A spin-6 Bose gas with collision energies 0, 1, 4, 7, 8, 9, 9: bounds for all particle numbers

N bosons of spin f = 6 share one spatial mode, so each has 13 states. With n_F the number of pairs of total spin F = 0, 2, 4, 6, 8, 10, 12,
H = n₂ + 4 n₄ + 7 n₆ + 8 n₈ + 9 n₁₀ + 9 n₁₂.
Bound the ground-state energy E_N for every N, and the energy per pair e = lim 2E_N/N².

Bounds are rounded outwards (lower ones down, upper ones up), and the certificate's constant and x_F terms down. Gaps and percentages come from the printed numbers.

The energy per pair is linear in the fractions x_F of pairs with each F, and any condensate bounds it from above. In one Zeeman state the x_F are squared Clebsch–Gordan coefficients, and the energies are about 9 for |6⟩, 9 for |5⟩, 8.662 for |4⟩, 8.299 for |3⟩, 7.563 for |2⟩, 6.880 for |1⟩ and 6.652 for |0⟩. The lowest has x = (1/13, 14/143, 252/2431, 400/3553, 350/2717, 15876/96577, 30492/96577). Among all superpositions of two Zeeman states, the following have the two lowest interior minima. The state √p |6⟩ + √(1 − p) |−6⟩ has 9 p² + 9 (1 − p)² + (127259/29393) p(1 − p), which is 656333/117572 ≤ 5.5824 at p = 1/2. The state √p |1⟩ + √(1 − p) |−1⟩ has at most 6.88037 p² + 6.88037 (1 − p)² + 11.09030 p(1 − p), which is at most 6.2128 at p = 1/2. A search over all 13 amplitudes finds nothing below the best of these, so e ≤ 5.5824, with x ≈ (0.07692, 0.24176, 0.14399, 0.03406, 0.00318, 0.00009, 0.50000).

For k = 1, …, 12, the rank-k multipole's square, N + 2 Σ R_k(F) n_F with the 6j symbol R_k(F) = 13{6 6 F; 6 6 k}, isn't negative. So G_k = Σ R_k(F) x_F ≥ −1/(N − 1), which tends to 0. Minimizing over the x_F under such conditions bounds e from below. Start from e ≥ 0 at x₀ = 1, and each time impose the violated one that gains most. Only the closest runners-up are named, and bounds come from the unrounded minima.
1. G₁ = (−42 x₀ − 39 x₂ − 32 x₄ − 21 x₆ − 6 x₈ + 13 x₁₀ + 36 x₁₂)/42 is −1 there. Imposing G₁ ≥ 0 gives e ≥ 4.8461, at x₀ = 6/13 and x₁₂ = 7/13. In its place, G₃ (which was −1.0) would give 3.7192, G₅ (which was −1.0) would give 1.5983 and G₁₁ (which was −1.0) would give 1.0000.
2. G₃ = (−308 x₀ − 184 x₂ + 19 x₄ + 140 x₆ + 58 x₈ − 132 x₁₀ + 121 x₁₂)/308 is −0.25 there. Imposing G₃ ≥ 0 gives e ≥ 5.4879, at x₂ ≈ 0.348, x₄ ≈ 0.146 and x₁₂ ≈ 0.506. In its place, G₅ (which was −0.41) would give 5.1807, G₁₁ (which was −0.46) would give 5.1599 and G₇ (which was −0.46) would give 5.0743.
3. G₁₀ = (624036 x₀ − 222870 x₂ − 20976 x₄ + 254541 x₆ + 77694 x₈ + 4981 x₁₀ + 36 x₁₂)/624036 is −0.129 there. Imposing G₁₀ ≥ 0 gives e ≥ 5.5512, at x₀ ≈ 0.0829, x₂ ≈ 0.2136, x₄ ≈ 0.1987 and x₁₂ ≈ 0.5048. In its place, G₆ (which was −0.069) would give 5.5382.
4. G₇ = (−106590 x₀ + 36822 x₂ − 6935 x₄ − 8145 x₆ + 8145 x₈ + 29425 x₁₀ + 1089 x₁₂)/106590 is −0.0169 there. Imposing G₇ ≥ 0 gives e ≥ 5.5767, at x₀ ≈ 0.077, x₂ ≈ 0.243, x₄ ≈ 0.143, x₆ ≈ 0.036 and x₁₂ ≈ 0.501. In its place, G₉ (which was −0.046) would give 5.5767.
All 12 now hold. As Σ x_F = 1,
x₂ + 4 x₄ + 7 x₆ + 8 x₈ + 9 x₁₀ + 9 x₁₂ ≥ 5.5767 + 2.1698 G₁ + 3.9402 G₃ + 2.0405 G₁₀ + 1.5072 G₇ + 1.62206 x₈ + 4.00799 x₁₀,
so for every N, 5.5767 N(N − 1) − 9.6577 N ≤ 2E_N ≤ (656333/117572) N(N − 1). This certificate is rounded.

Unrounded, the best condensate has, for k ≤ 8, G₁ = 0, G₂ ≈ 0.63, G₃ = 0, G₄ ≈ 0.21, G₅ = 0, G₆ ≈ 0.034, G₇ = 0, G₈ ≈ 0.0024. With its energy rounded up to 5.5824, the excess of 0.0057 over 5.5767 comes from the certificate's terms (multiplier times value in the unrounded state), led by 1.62206·0.00318 for x₈ (90%), 4.00799·9.32×10⁻⁵ for x₁₀ (7%) and 2.0405·5.77×10⁻⁵ for G₁₀ (2%). The other 1% is rounding.

Any q of the bosons have at least the q-particle ground energy, so that energy per pair also bounds e. It can be taken for the plain H, or after subtracting the best multiples of the G_k.
q | levels | e ≥, plain | e ≥, with G_k | gap | time
2 | 7 | 0.0000 | 5.5767 | 0.30% | 2 ms
3 | 25 | 3.7172 | 5.5773 | 0.27% | 0.2 s
4 | 86 | 3.7172 | 5.5799 | 0.13% | 0.7 s
6 | 676 | 4.4731 | 5.5809 | 0.078% | 4 s
Gaps are shares of 682/91 − 5.5824, the gain over the mean pair energy. So 5.5809 ≤ e ≤ 5.5824, with the lower bound from the row q = 6, whose own certificate isn't printed. With the energy capped at that upper bound, the linear program proves that the optimal condensate has 0.076 ≤ x₀ and a spin per boson, √(42 G₁), of at most 0.25.

At finite N, the bounds on E_N are:
N | ≥ (same certificate) | ≥ (linear program at this N) | ≤ (diagonalization) | ≤ (condensate)
4 | 14.1 | 21.2 | 22.4 | 33.5
5 | 31.6 | 39.8 | 44.8 | 55.9
6 | 54.6 | 64.0 | 67.1 | 83.8
8 | 117.5 | 129.7 | 134.3 | 156.4
9 | 157.3 | 170.8 | 179.0 | 201.0